Casimir bounds for a Heisenberg magnet in a field on an infinite decorated chain of three sites per cell

Site i has spin sᵢ and spin vector Sᵢ (ħ = 1). H is the sum of h over all shifts of the site numbers by multiples of 3. Enclose the ground-state energy per cell, e₀, for
  h = 2S₁·S₂ + 2S₁·S₃ + 2S₁·S₄ + 2S₁·S₅ + S₃·S₄ − 5(S₁ᶻ + S₂ᶻ + S₃ᶻ), with all spins 1/2

Bounds are rounded outwards (lower ones down, upper ones up). Percentages come from the rounded numbers as printed.

Giving each term its own lowest eigenvalue, e₀ ≥ −57/4. Larger blocks can do better, and the addition of angular momenta solves some of them. Translates of a term count as the same term.

If the spins of two groups of sites add up to p ≥ q, the scalar product of their spin vectors is at least −q(p + 1). Two groups of sites whose spins add up to p and q have, at total spin S, a scalar product of at least [S(S+1) − p(p+1) − q(q+1)]/2. When a block's field μ equals one of its allowed values of S, S(S+1)/2 − μS is least there. Allowing single bonds to take shares of the field, write h as the sum of the left sides in
  −S₂ᶻ ≥ −1/2
  4(−S₃ᶻ) ≥ −2
  2S₄·S₁ ≥ −2·(1/2)·(3/2) = −3/2
  S₄·S₃ ≥ −(1/2)·(3/2) = −3/4
  2[S₁·S₂ − (S₁ + S₂)ᶻ] ≥ 2[(2 − 2·(3/4))/2 − 1] = −3/2
  S₁·S₃ ≥ −3/4
  S₁·S₃ − (S₁ + S₃)ᶻ ≥ (2 − 2·(3/4))/2 − 1 = −3/4
  2[S₁·S₅ − (S₁ + S₅)ᶻ] ≥ −3/2
The shared terms add up: −1 − 2 − 2 = −5 for S₂ᶻ; −4 − 1 = −5 for S₃ᶻ; −2 − 1 − 2 = −5 for S₁ᶻ; 1 + 1 = 2 for S₁·S₃. So e₀ ≥ −37/4 = −9.25.

Allowing stars (a site with some of its neighbours), write h as the sum of the left sides in
  (1/4)[S₄·S₁ − (S₁ + S₄)ᶻ] ≥ (1/4)[(2 − 2·(3/4))/2 − 1] = −3/16
  (11/24)S₄·(S₁ + S₇) ≥ −(11/24)·(1/2)·2 = −11/24
  (1/2)[S₄·(S₃ + S₆) − (3/2)(S₃ + S₄ + S₆)ᶻ] ≥ (1/2)[(15/4 − 3/4 − 2)/2 − 9/4] = −7/8
  (1/4)[S₁·(S₂ + S₃) − (3/2)(S₁ + S₂ + S₃)ᶻ] ≥ (1/4)[(15/4 − 3/4 − 2)/2 − 9/4] = −7/16
  (5/6)[S₁·(S₂ + S₅) − (3/2)(S₁ + S₂ + S₅)ᶻ] ≥ (5/6)[(15/4 − 3/4 − 2)/2 − 9/4] = −35/24
  (3/4)[S₁·(S₃ + S₅) − (3/2)(S₁ + S₃ + S₅)ᶻ] ≥ (3/4)[(15/4 − 3/4 − 2)/2 − 9/4] = −21/16
  (1/2)[S₄·(S₃ + S₅ + S₆) − 2(S₃ + S₄ + S₅ + S₆)ᶻ] ≥ (1/2)[(6 − 3/4 − 15/4)/2 − 4] = −13/8
  (5/12)S₄·(S₁ + S₅ + S₇ + S₈) ≥ −(5/12)·(1/2)·3 = −5/8
Here 1/4 + (11/24)·2 + (5/12)·2 = 2 for S₁·S₄; −(1/4)·2 − (1/2)·(3/2) − (1/4)·(3/2) − (5/6)·(3/2) − (3/4)·(3/2) − (1/2)·2 = −5 for S₁ᶻ; 1/2 + 1/2 = 1 for S₃·S₄; 1/2 + 1/4 + 3/4 + 1/2 = 2 for S₁·S₃; −(1/2)·3 − (1/4)·(3/2) − (3/4)·(3/2) − (1/2)·4 = −5 for S₃ᶻ; 1/4 + 5/6 + 1/2 + 5/12 = 2 for S₁·S₂; −(1/4)·(3/2) − (5/6)·3 − (3/4)·(3/2) − (1/2)·2 = −5 for S₂ᶻ; 5/6 + 3/4 + 5/12 = 2 for S₁·S₅. So e₀ ≥ −335/48 ≥ −6.9792.

Over all pairs of a group with total spin S, Σ Sᵢ·Sⱼ = [S(S+1) − Σ sᵢ(sᵢ+1)]/2. Allowing fully connected groups, write h as the sum of the left sides in
  (1/2)(−S₃ᶻ) ≥ −1/4
  (3/10)S₄·(S₁ + S₇) ≥ −(3/10)·(1/2)·2 = −3/10
  (1/5)[S₄·(S₃ + S₅ + S₆) − 2(S₃ + S₄ + S₅ + S₆)ᶻ] ≥ (1/5)[(6 − 3/4 − 15/4)/2 − 4] = −13/20
  (1/5)[S₄·(S₃ + S₆ + S₈) − 2(S₃ + S₄ + S₆ + S₈)ᶻ] ≥ −13/20
  S₁·(S₂ + S₃ + S₅) − 2(S₁ + S₂ + S₃ + S₅)ᶻ ≥ (6 − 3/4 − 15/4)/2 − 4 = −13/4
  (3/5)[S₁·S₃ + S₁·S₄ + S₃·S₄ − (3/2)(S₁ + S₃ + S₄)ᶻ] ≥ (3/5)[(15/4 − 3·(3/4))/2 − 9/4] = −9/10
  (2/3)[S₁·S₄ + S₁·S₅ + S₄·S₅] ≥ (2/3)(3/4 − 3·(3/4))/2 = −1/2
  (2/15)[S₁·S₄ + S₁·S₅ + S₄·S₅ − (3/2)(S₁ + S₄ + S₅)ᶻ] ≥ (2/15)[(15/4 − 3·(3/4))/2 − 9/4] = −1/5
Here −1/2 − (1/5)·4 − (1/5)·4 − 1·2 − (3/5)·(3/2) = −5 for S₃ᶻ; (3/10)·2 + 3/5 + 2/3 + 2/15 = 2 for S₁·S₄; 1/5 + 1/5 + 3/5 = 1 for S₃·S₄; 1/5 + 1 + 2/3 + 2/15 = 2 for S₁·S₂, S₁·S₅; 1/5 + 1/5 + 1 + 3/5 = 2 for S₁·S₃; −(1/5)·2 − (1/5)·2 − 1·2 − (3/5)·3 − (2/15)·3 = −5 for S₁ᶻ; −(1/5)·2 − (1/5)·2 − 1·4 − (2/15)·(3/2) = −5 for S₂ᶻ. So e₀ ≥ −67/10 = −6.7. Allowing bipartite blocks (two groups with every bond between them) gains nothing.

For an upper bound, take the state, repeated every six sites, with
  S₄ and S₁ + S₅ + S₆ (spin 3/2) coupled to spin 1 up, with scalar product −5/4 and ⟨S₁ᶻ⟩ = ⟨S₅ᶻ⟩ = ⟨S₆ᶻ⟩ = 5/12, ⟨S₄ᶻ⟩ = −1/4
  S₂ᶻ = S₃ᶻ = 1/2
In a group of sites at its largest spin p, Sᵢ acts as sᵢ/p times the group's spin, and an inner bond gives sᵢsⱼ. The moments follow from a rule: if spins p and q are coupled to total spin S with Sᶻ = S, the first has the mean z component [S(S+1) + p(p+1) − q(q+1)]/(2S + 2). A bond between separate factors of the state gives ⟨Sᵢᶻ⟩⟨Sⱼᶻ⟩. Two cells give e₀ ≤ [2·(5/12)·(1/2) + 2·(5/12)·(1/2) + 2·(−5/12) + 2·(1/4) + (1/2)·(−1/4) + 2·(−5/12) + 2·(−5/12) + 2·(−1/4)·(5/12) + 2·(−1/4)·(1/2) + (5/12)·(5/12) − 5·2]/2 = −1667/288 ≤ −5.7881.

Hence −6.7 ≤ e₀ ≤ −5.7881, a gap of 16% of the trial energy's depth below the spectrum's mean (at 0). A ring of 12 sites gives −6.109 (uncertified).